Onsager's lower bound for Cn²⁷⁺

The copernicium ion Cn²⁷⁺ has 85 electrons and a fixed nucleus, with H = Σᵢ(−½∇ᵢ² − 112/rᵢ) + W (continuum, nonrelativistic, atomic units), where W sums 1/rᵢⱼ over 3570 pairs. Bound its lowest energy E by replacing W with a one-electron potential.

Bounds are rounded outwards (lower ones down, upper ones up). Gaps and percentages come from the printed numbers.

The Hartree–Fock determinant [Xe] 4f¹⁴ 5d¹⁰ 5f⁷ ⁸S° gives E ≤ −40657. Its repulsion, 12865, is a spherical Hartree energy of 13434 less X = 569 for exchange and self-interaction. Dropping W leaves hydrogenic shells with 2, 8, 18, 32 and 25 electrons, so E ≥ −112²(2/2 + 8/8 + 18/18 + 32/32 + 25/50) = −56448.

Smear each electron into a unit cloud ∝ exp(−|x − xᵢ|²/s²). By Newton's theorem two clouds repel by at most 1/rᵢⱼ, and the 85 clouds minus any screening charge σ have positive Coulomb energy, a square that we drop. If σ is a sum of Gaussians with charges q and radii a,

W ≥ Σᵢu(rᵢ) − D,  u(r) = Σq erf(r/√(a² + s²))/r − 1/(√(2π)s),  D = ΣΣqq′/√(π(a² + a′²)).

The electrons are now independent, so E is at least the sum of the 85 lowest levels of −½∇² − 112/r + u, less D. One Gaussian, with q = 70.8, a = 0.17 and s = 0.043, makes u = 70.8 erf(r/√0.030749)/r − 1/(0.043√(2π)) and D = 70.8²/(0.17√(2π)) ≤ 11763.26. Sturm counts bound the levels from below, per electron: 1s² −5826.88, 2s² −1137.55, 2p⁶ −1133.13, 3s² −320.99, 3p⁶ −313.21, 3d¹⁰ −296.57, 4s² −118.61, 4p⁶ −112.42, 4d¹⁰ −98.99, 4f¹⁴ −75.47, 5s² −67.24, 5p⁶ −64.45, 5d¹⁰ −58.81, 5f⁷ −50.17, so E ≥ −30633.27 − 11763.26 ≥ −42397.

Mean radii run from 0.013 to 0.60, so let each electron take, at each r, the allowed s that makes u largest. Each row refits the parameters (the first four rows start from the later ones), and its gap is measured from −40657.

Gaussians in σ | total charge | allowed widths | E ≥ | gap | gap/X | seconds
1 | 70.8 | 0.043 | −42397 | 1740 | 3.06 | 0.6
4 | 84.9 | 0.035 | −41763 | 1106 | 1.94 | 0.5
4 | 85.2 | 0.021, 0.067 | −41398 | 741 | 1.30 | 0.8
5 | 84.8 | 0.016, 0.038, 0.097 | −41303 | 646 | 1.14 | 1
1 | 69.3 | all | −42096 | 1439 | 2.53 | 0.3
2 | 79.9 | all | −41312 | 655 | 1.15 | 0.4
3 | 83.9 | all | −41221 | 564 | 0.991 | 1
4 | 84.6 | all | −41207 | 550 | 0.967 | 2
5 | 85.1 | all | −41206 | 549 | 0.965 | 2

Of the first row's gap, more Gaussians alone remove 36%, free widths alone 17%, and both 68%.

With the single width 0.035, (q, a) = (3.9, 0.039), (13.7, 0.073), (32.1, 0.18), (35.2, 0.45) gives D ≤ 12780.87 and, per electron, the lower bounds 1s² −5728.02, 2s² −1074.81, 2p⁶ −1061.01, 3s² −310.56, 3p⁶ −299.04, 3d¹⁰ −273.11, 4s² −110.84, 4p⁶ −104.61, 4d¹⁰ −91.63, 4f¹⁴ −72.39, 5s² −51.85, 5p⁶ −49.00, 5d¹⁰ −43.43, 5f⁷ −35.98, so E ≥ −28981.14 − 12780.87 ≥ −41763.

The last row's (q, a) = (1.3, 0.012), (4.5, 0.03), (13.8, 0.077), (32.7, 0.19), (32.8, 0.47) gives D ≤ 13297.14 (the unrounded sum of self-energies near 56.2, 269, 987, 2245, 913 and cross terms near 204, 260, 252, 102, 848, 863, 354, 2484, 1072, 2387). At a few radii, with one term for each Gaussian and the smeared electron's self-energy last, adding the terms as rounded:

r | best s | u(r) | screened charge 112 − ru
0.01 | 0.0096 | 84 + 156 + 200 + 194 + 79 − 42 = 671 | 105.3
0.02 | 0.012 | 59 + 139 + 196 + 193 + 79 − 33 = 633 | 99.3
0.05 | 0.021 | 25.9 + 85.2 + 172.3 + 188.7 + 78.4 − 19.0 = 531.5 | 85.4
0.1 | 0.033 | 13.0 + 44.9 + 125.4 + 175.5 + 77.4 − 12.1 = 424.1 | 69.6
0.2 | 0.056 | 6.5 + 22.5 + 68.8 + 138.4 + 73.8 − 7.1 = 302.9 | 51.4
0.5 | 0.14 | 2.60 + 9.00 + 27.60 + 65.22 + 55.80 − 2.85 = 157.37 | 33.3
1 | 0.34 | 1.30 + 4.50 + 13.80 + 32.69 + 32.32 − 1.17 = 83.44 | 28.6

Its lowest levels, beside those of the bare nucleus:

subshell | electrons | −112²/2n² | level ≥ | running sum
1s | 2 | −6272 | −5616.10 | −11232.20
2s | 2 | −1568 | −1042.07 | −13316.34
2p | 6 | −1568 | −1017.47 | −19421.16
3s | 2 | −697 | −302.27 | −20025.70
3p | 6 | −697 | −289.28 | −21761.38
3d | 10 | −697 | −264.48 | −24406.18
4s | 2 | −392 | −104.71 | −24615.60
4p | 6 | −392 | −98.20 | −25204.80
4d | 10 | −392 | −85.79 | −26062.70
4f | 14 | −392 | −68.26 | −27018.34
5s | 2 | −251 | −44.16 | −27106.66
5p | 6 | −251 | −41.17 | −27353.68
5d | 10 | −251 | −35.64 | −27710.08
5f | 7 | −251 | −28.31 | −27908.25

So E ≥ −27908.25 − 13297.14 ≥ −41206, and the gap of 549 is 1.4% of the upper bound's size and 4.3% of the repulsion. Deleting each Gaussian in turn, without refitting, costs 51, 315, 1310, 2821 and 992.

Evaluating each step in the determinant splits the gap (uncertified):

source | first row | last row
smearing | 705 | 239
square: clouds about their mean | 428 | 306
square: that mean minus σ | 528 | 1
the rest: orbital relaxation, mesh and rounding | 79 | 3

The hole energy, u minus the potential of σ, stands in for exchange. Per electron:

orbital | ⟨r⟩ | s there | exchange | hole energy | ratio
1s | 0.013 | 0.010 | −39.7 | −60.5 | 1.5
2s | 0.056 | 0.023 | −16.9 | −29.2 | 1.7
2p | 0.047 | 0.020 | −16.9 | −32.4 | 1.9
3s | 0.14 | 0.043 | −8.97 | −16.2 | 1.8
3p | 0.13 | 0.040 | −8.84 | −17.1 | 1.9
3d | 0.11 | 0.035 | −8.74 | −18.0 | 2.1
4s | 0.28 | 0.076 | −4.95 | −9.07 | 1.8
4p | 0.28 | 0.076 | −4.80 | −9.28 | 1.9
4d | 0.27 | 0.073 | −4.56 | −9.45 | 2.1
4f | 0.25 | 0.068 | −4.20 | −9.61 | 2.3
5s | 0.54 | 0.15 | −2.53 | −4.77 | 1.9
5p | 0.55 | 0.16 | −2.37 | −4.73 | 2.0
5d | 0.57 | 0.16 | −2.06 | −4.56 | 2.2
5f | 0.60 | 0.17 | −1.84 | −4.22 | 2.3

Summed over the determinant's electrons, hole energies overshoot exchange by 42, 118, 157, 160 and 60 in shells n = 1, 2, 3, 4 and 5. The gap is 20 times the 5f orbital's binding energy, 27.3, far too coarse for ionization energies.